Certified correlations of the spin-3/2 Heisenberg chain with biquadratic and bicubic exchange

Each site n ∈ ℤ has a spin Sₙ of length 3/2 (ħ = 1), and

H = Σₙ [Sₙ·Sₙ₊₁ − 0.1 (Sₙ·Sₙ₊₁)² + 0.02 (Sₙ·Sₙ₊₁)³].

Bound the mean of O = Sₙ·Sₙ₊₂, averaged over n, in every ground state, and then other correlations.

Bounds are rounded outwards (lower ones down, upper ones up). Widths come from the printed bounds.

The spectrum of O runs from −3.75 to 2.25. A matrix-product state of bond dimension χ = 48 has energy at most U = −4.3385 per site. A ground state of H is a trial state for H + tΣₙO, so if that operator's energy is at least L(t), then t⟨O⟩ ≥ L(t) − U.

For t = 0.5, that operator is the sum of the translates of

K = 0.5 S₁·S₂ + 0.5 S₂·S₃ − 0.05 (S₁·S₂)² − 0.05 (S₂·S₃)² + 0.01 (S₁·S₂)³ + 0.01 (S₂·S₃)³ + 0.5 S₁·S₃.

The lowest sectors of K begin at −2253/640 ≈ −3.520 for total spin ½, −3.6084 for 3/2 and −1.461 for 5/2. So ⟨O⟩ ≥ (−3.609 + 4.3385)/0.5 ≥ 1.459.

Averaged over translations, any state's density matrix on S₁…S₅ has equal marginals on its first and last four spins. Minimizing the energy over all such matrices, at round values of t picked with hindsight from the optimization below, gives:

t | L(t) | ⟨O⟩
−5 | −15.507 | ≤ 2.234
−2 | −8.805 | ≤ 2.234
−1 | −6.600 | ≤ 2.262
0.2 | −4.0708 | ≥ 1.338
0.5 | −3.534 | ≥ 1.609
1 | −3.988 | ≥ 0.350

With t optimized for each side, and shown rounded, the interval closes as follows. Each row rests on separate certificates, which are not printed. At infinite t, H drops out, which leaves a bound on O alone, such as an end of its spectrum. Widths are fractions of the operator's spectral range.

cluster | L(0) | best t (lower, upper) | ⟨O⟩ | width | time
S₁S₂S₃ | −4.661 | 0.533, −∞ | 1.468 to 2.25 | 13% | 0.09 s
S₁…S₄ | −4.661 | 0.533, −∞ | 1.468 to 2.25 | 13% | 0.1 s
S₁…S₅ | −4.469 | 0.47229, −2.83 | 1.613 to 2.231 | 10% | 0.4 s

Without any U, S₁…S₅ allows −3.001 to 2.25; with U = −3.422 (χ = 1), 0.027 to 2.25; with U = −4.115 (χ = 2), 1.185 to 2.25; with U = −4.272 (χ = 4), 1.478 to 2.247.

The same method bounds other means. The last two columns, from the density matrix that gives L(0) and from the trial state, are uncertified.

operator | spectral range | proved on S₁…S₅ | width | at L(0) | trial state
Sₙ·Sₙ₊₁ | 6 | −2.899 to −2.696 | 3.4% | −2.882 | −2.813
(Sₙ·Sₙ₊₁)² | 13.5 | 8.949 to 9.876 | 6.9% | 9.513 | 9.183
(Sₙ·Sₙ₊₁)³ | 64.125 | −32.735 to −29.095 | 5.7% | −31.767 | −30.358
Sₙ·Sₙ₊₂ | 6 | 1.613 to 2.231 | 10% | 2.032 | 1.894
Sₙ·Sₙ₊₃ | 6 | −2.573 to −1.373 | 20% | −2.050 | −1.664

These averages over n have consequences. The spins Sₙ and Sₙ₊₁ are entangled for at least some n, as −2.696 < −2.25, the limit for separable states.